A Landau-level droplet of four spin-polarized fermions at L = 16 with second-level Coulomb repulsion: bounds from smaller clusters

Four spin-polarized fermions in the plane are restricted to one Landau level, with orbitals of angular momentum 0, 1, 2, … and total angular momentum L = 16, which leaves 23 states. A pair of relative angular momentum m (odd) has the energy V_m = [(2m − 1)!!/(2m)!!] (8m − 3)(8m − 11)/[16(2m − 1)(2m − 3)], which is 1/r in the n = 1 level, scaled. Bound the least interaction energy E.

Bounds are rounded outwards (lower ones down, upper ones up), the certificate's constant down, and the first term of each S(x) up. Gaps come from the printed numbers.

The energy is Σ V_m n_m, where n_m ≥ 0 is the mean number of pairs with that m, so conditions on the n_m bound it from below. The m of the 6 pairs sum to 4/2 times the part of L that isn't in the centre of mass, so Σ m n_m ≤ 4·16/2 = 32, a mean m ≤ 16/3. The optimum, on the convex hull of V_m, is n₅ = 5 and n₇ = 1, with V₅ = 1073/4096 and V₇ ≈ 0.2184, so E ≥ 5·(1073/4096) + 1·0.2184 → 1.52.

The guiding-centre structure factor at wave number √x is a mean square. Averaged over directions, that says S(x) = 2 exp(x/2) + Σ n_m L_m(x) ≥ 0, with Laguerre's L_m. With the first term rounded up, that optimum has S(0.6) ≈ 2.7 + 5·(−0.534) + 1·(−0.504) ≈ −0.5. Imposing it at 19 points up to x = 5 gives 1.58, at n₁ ≈ 0.476, n₅ ≈ 3.57 and n₇ ≈ 1.95 (rounded afterwards). The rounded certificate is V_m ≥ 0.444 − 0.0236 m + 0.12 L_m(0.6) for m = 1, 3, …, 15, so E ≥ 6·0.444 − 0.0236·32 − 0.12·2.7 ≥ 1.58.

Clusters give another bound. Let e_k(M) be the least energy of k particles with angular momentum M. Any k of the four have the same energy per pair as the whole, and a mean internal M ≤ 16(k − 1)/3, so the lower convex hull of e_k over all M ≤ 16 bounds that energy. Only M near the mean are listed, but the hull also takes in the others, bounded by diagonalization or by the hull for k − 1.
k = 3, mean M ≤ 32/3: for M = 6 to 15, e₃ ≥ 1.0775, 1.0704, 0.9849, 0.8801, 0.8801, 0.8495, 0.7437, 0.7437, 0.7316, 0.6518. The hull rests on M = 9 and 12, so E ≥ (6/3)·[(4/9)·0.8801 + (5/9)·0.7437] ≥ 1.60.

From above, the best single configuration, in the orbitals 1, 4, 5, 6, has n₁, n₃, …, n₁₅ ≈ 1.71, 0.58, 1.71, 0.68, 0.86, 0.45, 0, 0 and, from all its unrounded n_m, E ≤ 1.85. Diagonalization gives 1.14, 0.49, 2.34, 0.91, 0.61, 0.40, 0.10, 0.01 and E ≤ 1.73.
bound | largest matrix | E ≥ | gap/1.73 | time
pairs | 1 | 1.52 | 12% | –
pairs and S(x) | 1 | 1.58 | 8.7% | 1 ms
k = 3 | 19 | 1.60 | 7.5% | 10 ms

For L = 13 to 18, the best of these methods, rerun at each L, put E in [1.80, 1.90], [1.72, 1.81], [1.66, 1.81], [1.60, 1.73], [1.54, 1.68], [1.49, 1.59].